Anticommuting sets for the transverse-field Ising model on an infinite three-leg ladder

Each site has a spin ½ with Pauli matrices X, Y, Z, and a string is a product of these. H is the sum of h over all shifts of the site numbers by multiples of 3. Enclose the ground-state energy per cell, e₀, for
  (a) h = 3Z₁Z₂ − 3Z₁Z₄ + 3Z₂Z₃ − 3Z₂Z₅ − 3Z₃Z₆ − X₁ − 3X₂ − X₃
  (b) h = −Z₁Z₂ − Z₁Z₄ − Z₂Z₃ − Z₂Z₅ − Z₃Z₆ − X₁ − X₂ − X₃
  (c) h = −2Z₁Z₂ − 2Z₁Z₄ − 2Z₂Z₃ − 2Z₂Z₅ − 2Z₃Z₆ − 5X₁ − X₂ − 5X₃

Bounds are rounded outwards (lower ones down, upper ones up). Percentages come from the rounded numbers as printed.

(a) Giving each term its own lowest eigenvalue, e₀ ≥ −20. After averaging the state over shifts, a string and its shifts have the same mean. These terms anticommute:
  Z₁Z₂ with X₁, X₂
  Z₁Z₄ with X₁, X₄
  Z₂Z₃ with X₂, X₃
  Z₂Z₅ with X₂, X₅
  Z₃Z₆ with X₃, X₆
A sum Σ aP of mutually anticommuting strings squares to Σ a², so it is at least −√(Σ a²). Splitting the terms into such groups,
  −X₁ + 3Z₁Z₂ ≥ −√(1 + 9) = −√10
  −3X₂ + 3Z₂Z₃ ≥ −√(9 + 9) = −3√2
  −X₃ − 3Z₃Z₆ ≥ −√(1 + 9) = −√10
  −3Z₁Z₄ − 3Z₂Z₅ ≥ −6 (term by term)
and e₀ ≥ −6 − 3√2 − 2√10 ≥ −16.5672.

Putting a = ⟨P⟩ gives Σ⟨P⟩² ≤ 1 on any such set. These inequalities can be added with weights, even where the sets overlap. The weighted sets
  1 × {Z₁Z₂, X₂}
  1 × {Z₂Z₃, X₂}
  1 × {Z₁Z₄, X₁}
  1 × {Z₂Z₅, X₂}
  1 × {Z₃Z₆, X₃}
add up to ⟨Z₁Z₂⟩² + ⟨Z₁Z₄⟩² + ⟨Z₂Z₃⟩² + ⟨Z₂Z₅⟩² + ⟨Z₃Z₆⟩² + ⟨X₁⟩² + 3⟨X₂⟩² + ⟨X₃⟩² ≤ 5. By Cauchy–Schwarz, with each squared coupling divided by its coefficient in that sum,
  ⟨h⟩² ≤ 5·(9 + 9 + 9 + 9 + 9 + 1 + 9/3 + 1) = 250,
so e₀ ≥ −5√10 ≥ −15.8114.

For an upper bound, take the state (unnormalized, with Z = 1 on ↑), repeated every three sites:
  7|↓↑↓⟩ + |↓↓↓⟩ on sites 1, 2 and 3, with ⟨X₁⟩ = ⟨X₃⟩ = 0, ⟨Z₁⟩ = ⟨Z₃⟩ = −1, ⟨X₂⟩ = 7/25, ⟨Z₂⟩ = 24/25, ⟨Z₁Z₂⟩ = ⟨Z₂Z₃⟩ = −24/25
A term's mean is the product of its parts' means in the blocks. This gives ⟨h⟩ = 3·(−24/25) − 3·(−1)·(−1) + 3·(−24/25) − 3·(24/25)·(24/25) − 3·(−1)·(−1) − 3·(7/25) = −15.3648.

Hence −15.8114 ≤ e₀ ≤ −15.3648, a gap of 2.9% of the trial energy's depth below the spectrum's mean (at 0). A ring of 12 sites gives −15.486 (uncertified).

(b) Term by term, e₀ ≥ −8. Grouping the terms,
  −X₁ − Z₁Z₂ ≥ −√(1 + 1) = −√2
  −X₂ − Z₂Z₃ ≥ −√(1 + 1) = −√2
  −X₃ − Z₃Z₆ ≥ −√(1 + 1) = −√2
  −Z₁Z₄ − Z₂Z₅ ≥ −2 (term by term)
and e₀ ≥ −2 − 3√2 ≥ −6.2427.

The weighted sets
  2 × {Z₁Z₂, X₁}
  1 × {Z₁Z₂, X₂}
  1 × {Z₂Z₃, X₂}
  2 × {Z₂Z₃, X₃}
  3 × {Z₁Z₄, X₁}
  3 × {Z₂Z₅, X₂}
  3 × {Z₃Z₆, X₃}
add up to 3⟨Z₁Z₂⟩² + 3⟨Z₁Z₄⟩² + 3⟨Z₂Z₃⟩² + 3⟨Z₂Z₅⟩² + 3⟨Z₃Z₆⟩² + 5⟨X₁⟩² + 5⟨X₂⟩² + 5⟨X₃⟩² ≤ 15. By Cauchy–Schwarz,
  ⟨h⟩² ≤ 15·(1/3 + 1/3 + 1/3 + 1/3 + 1/3 + 1/5 + 1/5 + 1/5) = 34,
so e₀ ≥ −√34 ≥ −5.8310.

For an upper bound, take these blocks side by side, repeated every three sites:
  6|↑⟩ + |↓⟩ on site 1, with ⟨X₁⟩ = 12/37, ⟨Z₁⟩ = 35/37
  7|↑⟩ + |↓⟩ on site 2, with ⟨X₂⟩ = 7/25, ⟨Z₂⟩ = 24/25
  6|↑⟩ + |↓⟩ on site 3, with ⟨X₃⟩ = 12/37, ⟨Z₃⟩ = 35/37
This gives ⟨h⟩ = −(35/37)·(24/25) − (35/37)·(35/37) − (24/25)·(35/37) − (24/25)·(24/25) − (35/37)·(35/37) − 12/37 − 7/25 − 12/37 ≤ −5.4560.

Hence −5.8310 ≤ e₀ ≤ −5.4560, a gap of 6.9% of the trial energy's depth below the spectrum's mean (at 0). A ring of 12 sites gives −5.463.

(c) Term by term, e₀ ≥ −21. Grouping the terms,
  −5X₁ − 2Z₁Z₂ ≥ −√(25 + 4) = −√29
  −X₂ − 2Z₂Z₃ ≥ −√(1 + 4) = −√5
  −5X₃ − 2Z₃Z₆ ≥ −√(25 + 4) = −√29
  −2Z₁Z₄ − 2Z₂Z₅ ≥ −4 (term by term)
and e₀ ≥ −4 − √5 − 2√29 ≥ −17.0064.

The weighted sets
  3 × {Z₁Z₂, X₁}
  3 × {Z₂Z₃, X₃}
  3 × {Z₁Z₄, X₁}
  2 × {Z₂Z₅, X₂}
  3 × {Z₃Z₆, X₃}
add up to 3⟨Z₁Z₂⟩² + 3⟨Z₁Z₄⟩² + 3⟨Z₂Z₃⟩² + 2⟨Z₂Z₅⟩² + 3⟨Z₃Z₆⟩² + 6⟨X₁⟩² + 2⟨X₂⟩² + 6⟨X₃⟩² ≤ 14. By Cauchy–Schwarz,
  ⟨h⟩² ≤ 14·(4/3 + 4/3 + 4/3 + 4/2 + 4/3 + 25/6 + 1/2 + 25/6) = 679/3,
so e₀ ≥ −15.0444.

For an upper bound, take these blocks side by side, repeated every three sites:
  5|↑↑⟩ + 2|↓↑⟩ on sites 1 and 2, with ⟨X₁⟩ = 20/29, ⟨Z₁⟩ = ⟨Z₁Z₂⟩ = 21/29, ⟨X₂⟩ = 0, ⟨Z₂⟩ = 1
  5|↑⟩ + 2|↓⟩ on site 3, with ⟨X₃⟩ = 20/29, ⟨Z₃⟩ = 21/29
This gives ⟨h⟩ = −2·(21/29) − 2·(21/29)·(21/29) − 2·(21/29) − 2 − 2·(21/29)·(21/29) − 5·(20/29) − 5·(20/29) ≤ −13.8906.

Hence −15.0444 ≤ e₀ ≤ −13.8906, a gap of 8.3% of the trial energy's depth below the spectrum's mean (at 0). A ring of 12 sites gives −14.090.